Finite-size gap criteria for a 6-state chain with a matrix-product ground state

On an infinite chain with the states |0⟩, |1⟩, |2⟩, |3⟩, |4⟩, |5⟩, Ω has amplitudes ⋯A(s₁)A(s₂)⋯, where
A(0) = [[0,0,0], [0,1,0], [1,0,0]]
A(1) = [[0,0,0], [0,0,1], [0,0,0]]
A(2) = [[0,1,0], [0,0,0], [0,2,0]]
A(3) = [[1,0,0], [0,1,0], [−1,0,0]]
A(4) = [[0,0,0], [2,0,0], [0,0,0]]
A(5) = [[0,1,0], [0,0,0], [0,0,0]]
In H = Σhᵢ, each h projects 2 adjacent sites on the kernel of their density matrix in Ω. Bound the bulk gap Δ.

All bounds are rounded outwards (lower ones down, upper ones up). The percentage width comes from the printed bounds, as does the percentage after “at least”, which is rounded down.

The entries of A(s₁)A(s₂) give the 2-site states that occur in Ω:
(1,1): 2|24⟩ + |33⟩ + 2|54⟩
(1,2): |20⟩ + |23⟩ + |32⟩ + |35⟩ + |50⟩ + |53⟩
(1,3): |21⟩ + |51⟩
(2,1): 2|04⟩ + |10⟩ − |13⟩ + 2|34⟩ + 2|43⟩
(2,2): |00⟩ + |03⟩ + 2|12⟩ + |30⟩ + |33⟩ + 2|42⟩ + 2|45⟩
(2,3): |01⟩ + |31⟩
(3,1): |03⟩ + 4|24⟩ − |33⟩
(3,2): |02⟩ + |05⟩ + 2|20⟩ + 2|23⟩ − |32⟩ − |35⟩
(3,3): 2|21⟩
They span 9 of 36 dimensions. Products of length 2 span all 3×3 matrices and 3 sites have exactly 9 zero-energy states. So on any longer stretch those differ only by their end indices, and Ω is the infinite chain's only one. The range of h is the orthogonal complement, spanned by these vectors:
|11⟩; |14⟩; |15⟩; |22⟩; |25⟩; |40⟩; |41⟩; |44⟩; |52⟩; |55⟩
|00⟩ − |30⟩; |12⟩ − |42⟩; |12⟩ − |45⟩; |00⟩ − |12⟩ + |30⟩; 2|03⟩ − |12⟩ + 2|33⟩ − |45⟩ − |54⟩; 2|03⟩ − |24⟩ − 2|33⟩ + 2|54⟩
|01⟩ − |31⟩
|02⟩ − |05⟩; |20⟩ − |23⟩; |32⟩ − |35⟩; |02⟩ + |32⟩ − |50⟩; |02⟩ + |32⟩ − |53⟩; |05⟩ − |20⟩ − |32⟩ + |50⟩ + |53⟩
|04⟩ − |34⟩; |04⟩ − |43⟩; |10⟩ + |13⟩; |04⟩ − |10⟩ + |13⟩

H² is H plus anticommutators, and only those of overlapping terms can be negative. Projectors obey {h₁,h₂} ≥ −c(h₁ + h₂), where c² is the largest eigenvalue x < 1 of h₁h₂. Its distinct blocks with such an x above 0:
On the 46 states connected to |000⟩ h₁ and h₂ have ranks 31 and 34; x = 0.422
On the 9 states connected to |001⟩ h₁ and h₂ have ranks 6 and 4; (x − 1)²(1790x² − 381x + 3) = 0; x = 0.205
On the 40 states connected to |002⟩ h₁ and h₂ have ranks 28 and 30; x = 0.410
On the 32 states connected to |004⟩ h₁ and h₂ have ranks 25 and 24; x = 0.272
On the 24 states connected to |022⟩ h₁ and h₂ have ranks 20 and 20; (x − 1)¹⁶(4913x² − 1020x + 36) = 0; x = (30 + 12√2)/289
On the 6 states connected to |041⟩ h₁ and h₂ have ranks 5 and 4; (7x − 1)(x − 1)³ = 0; x = 1/7
On the 12 states connected to |044⟩ h₁ and h₂ have ranks 11 and 10; (49x − 4)(x − 1)⁹ = 0; x = 4/49
So c ≤ 0.65: H² ≥ (1 − 2c)H has coefficient −0.3 and fails.

Finite-size criteria. Let εₘ be the least nonzero level of m consecutive terms. Here ε₃ ≥ 0.2950, so for weights wⱼ the translates of (Σwⱼhⱼ)² sum to at least ε₃(Σwⱼ)²H/3, by Cauchy–Schwarz. That sum counts the products of terms n apart with weight qₙ = Σwⱼwⱼ₊ₙ. Compared with q₁H², it lacks only products of commuting terms, which are ≥ 0, and h² = h bounds its excess.
Knabe's flat weights: w = (1, 1, 1), q = (3, 2, 1), so 2H² + H ≥ (3²/3)·0.2950H, which is empty unless ε₃ > 1/3.
Gosset and Mozgunov's j(m + 1 − j): w = (3, 4, 3), q = (34, 24, 9), so 24H² + 10H ≥ (10²/3)·0.2950H, which is empty unless ε₃ > 3/10.

The transfer map E(X) = ΣA(s)XA(s)ᵀ is [[1,0,2,0,0], [−1,0,2,0,0], [4,0,2,0,1], [−1,0,2,0,0], [2,0,4,0,0]] on X₁₁,X₁₃,X₂₂,X₃₁,X₃₃, 1 on X₁₂ (likewise transposed) and 0 on X₂₃ (likewise transposed). From (x + 2)x⁵(x − 1)²(x − 5) = 0 its top eigenvalue is λ = 5, with left eigenvector L = diag(11, 10, 2) and right R = [[5,0,3], [0,10,0], [3,0,10]]. The next in modulus is −2, so the correlation length is 1.09.

One site has density matrix [[22,0,0,18,0,0], [0,20,0,0,12,0], [0,0,38,0,0,22], [18,0,0,33,0,0], [0,12,0,0,40,0], [0,0,22,0,0,22]]/175. A single mode Σₓe^(ikx)(Oₓ − ⟨O⟩)Ω is orthogonal to Ω, so Δ is at most its energy f/S, where f and S are the Fourier sums over all x of ⟨O₀†HOₓ⟩ and of the connected Cₓ = ⟨O₀†Oₓ⟩. Cₓ and S come from unrounded values. The 9 best distinct bounds from the |s⟩⟨t|, with k the best multiple of π/2 or π/3 for each O:
O | ⟨O⟩ | C₀, C₁, C₂ | f | k | S | Δ ≤
|1⟩⟨1| | 4/35 | 124/1225, −16/1225, 32/6125 | 0.0879 | π | 76/525 | 0.608
|1⟩⟨4| | 12/175 | 0.224, −0.00470, 0.00627 | 0.202 | π | 0.254 | 0.796
|2⟩⟨0| | 0 | 22/175, 8/875, 8/4375 | 0.141 + 0.00794 cos k | 0 | 26/175 | 1.01
|2⟩⟨2| | 38/175 | 0.170, −0.0472, 0.0223 | 0.136 − (52/14875) cos k | π | 0.339 | 0.412
|2⟩⟨5| | 22/175 | 0.110, −0.0158, 0.00431 | 0.1044 + (44/14875) cos k | π | 682/4375 | 0.651
|3⟩⟨4| | 0 | 8/35, 8/175, 8/875 | 0.247 + 0.0629 cos k | 0 | 12/35 | 0.904
|4⟩⟨0| | 0 | 22/175, 0, 0 | 0.15015 − 0.025796 cos k | 0 | 22/175 | 0.990
|4⟩⟨1| | 12/175 | 0.110, −0.00470, 0.00627 | 0.1127 + (48/6125) cos k | π | 612/4375 | 0.750
|4⟩⟨4| | 8/35 | 216/1225, −64/1225, 128/6125 | 0.173 − (64/1225) cos k | π | 184/525 | 0.643
Optimizing a plane wave of one tensor B that replaces the A's on 1, 2 sites (45, 270 parameters, 0.3 s) gives Δ ≤ 0.208, 0.194 at k = π.

The lower bounds from each length follow, but no length makes a finite-size criterion positive. A semidefinite program also finds a γ for which H² − γH splits into positive m-term pieces and positive distant products, so Δ ≥ γ.
m | largest matrix | εₘ ≥ | unknowns in the program | γ | seconds
2 | 46 | 0.3502 | 63 | fails (≈ −0.066) | 0.2
3 | 236 | 0.2950 | 2681 | 0.177 | 11

So 0.177 ≤ Δ ≤ 0.194, a width of 8.8% of the upper bound. The level ε₃ exceeds Δ by at least 52%.

Multiplying A(0) by t and rebuilding h gives these brackets, from γ on 2 terms and B on 1 site:
t | correlation length | Δ
1/3 | 1.74 | 0 to 0.0718
1/2 | 1.60 | 0 to 0.0905
1 | 1.09 | 0 to 0.208
2 | 0.510 | 0.437 to 0.589
3 | 0.444 | 0.273 to 0.457